Lower bounds from smaller clusters, for charges (−2, +3, +1, −1, −1) of masses (5, 2, 2, 1, 1) in a plane

Five point charges move in a continuous plane, with H = Σ pᵢ²/2mᵢ + Σᵢ<ⱼ qᵢqⱼ/rᵢⱼ and ħ = 1. Particles 1 to 5 have charges −2, +3, +1, −1, −1 and masses 5, 2, 2, 1, 1. E is the bottom of the spectrum, at zero total momentum, with identical particles symmetric in space. Labels such as 12 name groups of particles. Bound E by splitting H.

Bounds are rounded outwards (lower ones down, upper ones up). Gaps, and percentages of them, come from the printed numbers.

If H is split into pieces, E is at least the sum of their ground energies. An attraction −g/r with kinetic energy νk²/2, where the momentum k is conjugate to the separation, has the ground energy −2g²/ν. An isolated pair has ν = 1/mᵢ + 1/mⱼ:
attracting pairs | g | ν | energy alone
12 | 6 | 0.7 | −720/7
13 | 2 | 0.7 | −80/7
24, 25 | 3 | 1.5 | −12
34, 35 | 1 | 1.5 | −4/3

Drop the repulsions (14, 15, 23, 45) and divide each particle's kinetic energy equally among its attractions. Rounded down, the pairs get ν₁₂ = ν₁₃ = 4/15; ν₂₄ = ν₂₅ = ν₃₄ = ν₃₅ = 2/3, so E ≥ −2[36/(4/15) + 4/(4/15) + 2 × 9/(2/3) + 2 × 1/(2/3)] = −360.00. Better, particle 1 gives all to 12; 2 gives all to 12; 3 gives all to 13; 4 gives 0.75 to 24 and 0.25 to 34; 5 gives 0.75 to 25 and 0.25 to 35. Then ν₁₂ = 0.7; ν₁₃ = 0.5; ν₂₄ = ν₂₅ = 0.75; ν₃₄ = ν₃₅ = 0.25, and E ≥ −2[36/0.7 + 4/0.5 + 2 × 9/0.75 + 2 × 1/0.25] ≥ −182.86.

At zero total momentum p₁ can be eliminated, and any combination Σcₙpₙ with cⱼ − cᵢ = 1 (and c₁ = 0) is conjugate to the separation of i and j. A semidefinite program picks
k₁₂ = p₂ + 0.274p₃ + 0.379p₄ + 0.379p₅, ν₁₂ = 0.688
k₁₃ = 0.051p₂ + p₃ + 0.218p₄ + 0.218p₅, ν₁₃ = 0.53
k₂₄ = −0.068p₂ + 0.097p₃ + 0.932p₄ + 0.047p₅, ν₂₄ = 1.041
k₂₅ = −0.068p₂ + 0.097p₃ + 0.047p₄ + 0.932p₅, ν₂₅ = 1.041
k₃₄ = 0.009p₂ − 0.351p₃ + 0.649p₄ − 0.03p₅, ν₃₄ = 0.396
k₃₅ = 0.009p₂ − 0.351p₃ − 0.03p₄ + 0.649p₅, ν₃₅ = 0.396
To three decimals, Σνk² is 0.699p₂² + 0.699p₃² + 1.198p₄² + 1.198p₅² + 0.399p₂·p₃ + 0.399p₂·p₄ + 0.399p₂·p₅ + 0.4p₃·p₄ + 0.4p₃·p₅ + 0.4p₄·p₅, and twice the kinetic energy is 0.7p₂² + 0.7p₃² + 1.2p₄² + 1.2p₅² + 0.4p₂·p₃ + 0.4p₂·p₄ + 0.4p₂·p₅ + 0.4p₃·p₄ + 0.4p₃·p₅ + 0.4p₄·p₅. Unrounded, the latter minus the former is positive semidefinite. So E ≥ −2[36/0.688 + 4/0.53 + 2 × 9/1.041 + 2 × 1/0.396] ≥ −164.43.

A triple can also keep part of a repulsion. Each takes a positive part of the kinetic form, which fixes its three ν (rounded here, with their shares of the isolated values; the rest of each is spent in triples that lack that pair). Its energy is at least inf (hφ)/φ for its Hamiltonian h and any φ > 0 (Barta). Here log φ is a polynomial of 255 terms in compactified distances, and Bernstein expansions verify the infimum. With optimized shares:
123: potential −2.1/r₁₂ − 2/r₁₃ + 2.1/r₂₃, with ν₁₂ = 0.2448 (35%), ν₁₃ = 0.3316 (47%), ν₂₃ = 0.2479 (25%). Its pair 12 alone would have −36.03, and the triple is above −36.302.
124 (and likewise 125): potential −1.95/r₁₂ − 2.16/r₂₄ + 2/r₁₄, with ν₁₂ = 0.2276 (33%), ν₂₄ = 0.5976 (40%), ν₁₄ = 0.3410 (28%). Its pair 12 alone would have −33.41, and the triple is above −33.918.
245: potential −0.39/r₂₄ − 0.39/r₂₅ + 0.49/r₄₅, with ν₂₄ = 0.2565 (17%), ν₂₅ = 0.2565 (17%), ν₄₅ = 0.1854 (9.3%). Its pair 24 alone would have −1.186, and the triple is above −1.204.
345: potential −0.44/r₃₄ − 0.44/r₃₅ + 0.51/r₄₅, with ν₃₄ = 0.3992 (27%), ν₃₅ = 0.3992 (27%), ν₄₅ = 0.0841 (4.2%). Its pair 34 alone would have −0.9699, and the triple is above −1.079.
234 (and likewise 235): potential −0.45/r₂₄ − 0.56/r₃₄ + 0.45/r₂₃, with ν₂₄ = 0.4344 (29%), ν₃₄ = 0.6201 (41%), ν₂₃ = 0.0449 (4.5%). Its pair 34 alone would have −1.011, and the triple is above −1.466, by a smaller φ of 71 terms.
No attraction goes to 134 or 135. So E ≥ −36.302 − 2 × 33.918 − 1.204 − 1.079 − 2 × 1.466 ≥ −109.36.

From above, 300 correlated Gaussians give E ≤ −106.50, in ball arithmetic. Relative to that energy:
pieces | E ≥ | gap | seconds
pairs, equal shares | −360.00 | 238% | –
pairs, tuned shares | −182.86 | 72% | –
pairs, mixed momenta | −164.43 | 54% | 0.02
triples | −109.36 | 2.7% | 180
Thus −109.36 ≤ E ≤ −106.50, from the row for triples. Triples close 95% of the gap that pairs leave.

The rest is uncertified. The triples' own trial energies add up to −108.48, so up to about 31% of their gap comes from bounding them, and the rest from the splitting. With the repulsions dropped, the best triples would give about −161. In the Gaussian state the repulsion is 11.2 (14, 15), 4.68 (23) and 1.50 (45), or 30% of the pairs' gap of 57.93. Each triple's mean in that state exceeds its bound. The last column is the loss, relative to |E|, of the best splitting without that triple and its copies.
triple | mean | excess, over all copies | loss without it
123 | −35.684 | 0.618 | 11%
124 (×2) | −33.538 | 0.760 | 20%
245 | −0.886 | 0.318 | under 0.5%
345 | −0.669 | 0.410 | under 0.5%
234 (×2) | −1.097 | 0.738 | 1.6%

The relaxations' optimal ⟨1/r⟩, beside the Gaussian state's:
pairs | coupling | pairs' optimum | triples' optimum | Gaussians
12 | −6 | 34.9 | 34 | 34.2
13 | −2 | 15.1 | 2.3 | 1.59
14, 15 | +2 | dropped | 3.3 | 2.80
23 | +3 | dropped | 1.7 | 1.56
24, 25 | −3 | 11.5 | 3.8 | 2.92
34, 35 | −1 | 10.1 | 3.1 | 2.24
45 | +1 | dropped | 1.2 | 1.50